Consistent marginals for the spin-3/2 XYZ chain with a field along x

Each site n ∈ ℤ has a spin Sₙ of length 3/2 (ħ = 1), and

H = Σₙ [SˣₙSˣₙ₊₁ + 0.75 SʸₙSʸₙ₊₁ + 0.4 SᶻₙSᶻₙ₊₁ − 1.5 Sˣₙ].

Bound the ground-state energy per site, e, by requiring a cluster's density matrix to look translation invariant.

Gaps and percentages come from the printed, rounded numbers, unless stated otherwise.

On S₁S₂S₃, sharing each term equally among its copies gives

K = (1/2) (Sˣ₁Sˣ₂ + Sˣ₂Sˣ₃) + (3/8) (Sʸ₁Sʸ₂ + Sʸ₂Sʸ₃) + (1/5) (Sᶻ₁Sᶻ₂ + Sᶻ₂Sᶻ₃) − (1/2) (Sˣ₁ + Sˣ₂ + Sˣ₃),

whose translates add up to H. The lowest of the 64 levels of K is −3.2352. So e ≥ −3.236 (bounds are verified and rounded outwards). Averaged over translations, the true state has the same reduced density matrix (marginal) on S₁S₂ and S₂S₃, and minimizing ⟨K⟩ under that condition raises the bound to −2.471. To see what matters, each row below requires one more operator to have the same mean on all its copies in the cluster. Each was picked for its gain and simplicity, from up to 13 tried at that step. Any last rows that gained almost nothing are left out.

operator | copies' means in the previous optimal density matrix | e ≥ | part of the full gain so far
Sˣₙ | 1.41, −1.32, 1.41 | −2.537 | 91%
(Sᶻₙ)² | 0.74, 0.84, 0.74 | −2.532 | 92%

The multipliers of these conditions add terms that cancel between translates. Rounded, they give the certificate

K′ = 0.5 Sˣ₁Sˣ₂ + 0.5 Sˣ₂Sˣ₃ + 0.375 Sʸ₁Sʸ₂ + 0.375 Sʸ₂Sʸ₃ + 0.2 Sᶻ₁Sᶻ₂ + 0.2 Sᶻ₂Sᶻ₃ − 0.36 Sˣ₁ − 0.78 Sˣ₂ − 0.36 Sˣ₃ − 0.04 (Sᶻ₁)² + 0.08 (Sᶻ₂)² − 0.04 (Sᶻ₃)².

The lowest of the 64 levels of K′ is −2.5346. So e ≥ −2.535. The last row's −2.532 uses the multipliers before rounding, and the full −2.471 uses all the conditions, in separate certificates.

On S₁…S₄, equal shares give −2.5355, and equal marginals on S₁S₂S₃ and S₂S₃S₄ give −2.4473.

operator | copies' means in the previous optimal density matrix | e ≥ | part of the full gain so far | lost if only this row is dropped (from unrounded values)
Sˣₙ | 0.69, −0.02, −0.02, 0.69 | −2.4899 | 52% | 0.7%
(Sˣₙ)²(Sˣₙ₊₁)² | 3.82, 3.58, 3.82 | −2.4777 | 66% | under 0.1%
SʸₙSʸₙ₊₁ | −0.83, −0.70, −0.83 | −2.4682 | 76% | 12%
Sˣₙ(Sˣₙ₊₁)² | 0.05, 0.02, −0.05 | −2.4641 | 81% | 8%
(Sˣₙ)² | 1.849, 1.824, 1.825, 1.855 | −2.4599 | 86% | 5%

Rounded, the multipliers of these conditions give

K″ = 0.335 Sˣ₁Sˣ₂ + 0.33 Sˣ₂Sˣ₃ + 0.335 Sˣ₃Sˣ₄ + 0.14 Sʸ₁Sʸ₂ + 0.52 Sʸ₂Sʸ₃ + 0.09 Sʸ₃Sʸ₄ + 0.135 Sᶻ₁Sᶻ₂ + 0.13 Sᶻ₂Sᶻ₃ + 0.135 Sᶻ₃Sᶻ₄ − 0.39 Sˣ₁ − 0.38 Sˣ₂ − 0.39 Sˣ₃ − 0.34 Sˣ₄ − 0.005 (Sˣ₁)²(Sˣ₂)² + 0.005 (Sˣ₃)²(Sˣ₄)² + 0.115 Sˣ₁(Sˣ₂)² − 0.015 Sˣ₂(Sˣ₃)² − 0.1 Sˣ₃(Sˣ₄)² + 0.135 (Sˣ₁)² − 0.17 (Sˣ₂)² − 0.12 (Sˣ₃)² + 0.155 (Sˣ₄)².

The lowest of the 256 levels of K″ is −2.4605. So e ≥ −2.4605. The last row's −2.4599 uses the multipliers before rounding, and the full −2.4473 uses all the conditions, in separate certificates.

Matrix-product states of bond dimension χ give e ≤ −2.406 (χ = 2) and −2.415 (χ = 4 to 32). The best product state found has −2.250, so the correlation energy is about 0.165. The table's three lower bounds impose no condition, equal means for the terms of H, and equal marginals. The gap from the third to −2.415 is given relative to the correlation energy.

cluster | states | no condition | terms of H | marginals | gap | time
S₁S₂ | 16 | −2.815 | −2.815 | −2.815 | 242% | 0.01 s
S₁S₂S₃ | 64 | −3.236 | −2.537 | −2.471 | 34% | 0.06 s
S₁…S₄ | 256 | −2.5355 | −2.468 | −2.4473 | 20% | 3 s

Hence −2.4473 ≤ e ≤ −2.415. The lower bound comes from the marginals on S₁…S₄, by a separate certificate that is not printed. On S₁…S₄, operators outside H close 39% of the gap left at −2.468.

uncertified mean | optimum on 3 spins | on 4 | trial state
SˣₙSˣₙ₊₁ | −1.728 | −1.762 | −2.013
SʸₙSʸₙ₊₁ | −0.751 | −0.667 | −0.378
SᶻₙSᶻₙ₊₁ | −0.307 | −0.304 | −0.265
Sˣₙ | 0.038 | 0.042 | 0.009
(Sᶻₙ)² | 0.707 | 0.736 | 0.760

The optimum has entropy 1.00 bits on S₁S₂S₃ but 1.71 on S₁S₂, a drop that no translation-invariant state can have. On S₁…S₄ the drop is 1.6 bits.

With coefficient g on O = Sˣₙ, equal marginals within S₁S₂S₃ and freshly optimized trial states with χ ≤ 16 give:

g | e ≥ | e ≤ | product state | gap | ⟨O⟩ at the optimum | in the trial state
−0.375 | −2.456 | −2.412 | −2.250 | 27% | 0.003 | 0.001
−0.75 | −2.458 | −2.412 | −2.250 | 28% | 0.007 | 0.002
−1.5 | −2.471 | −2.415 | −2.250 | 34% | 0.038 | 0.009
−2.25 | −2.638 | −2.606 | −2.411 | 16% | 0.462 | 0.513
−3 | −3.128 | −3.084 | −2.973 | 40% | 0.795 | 0.757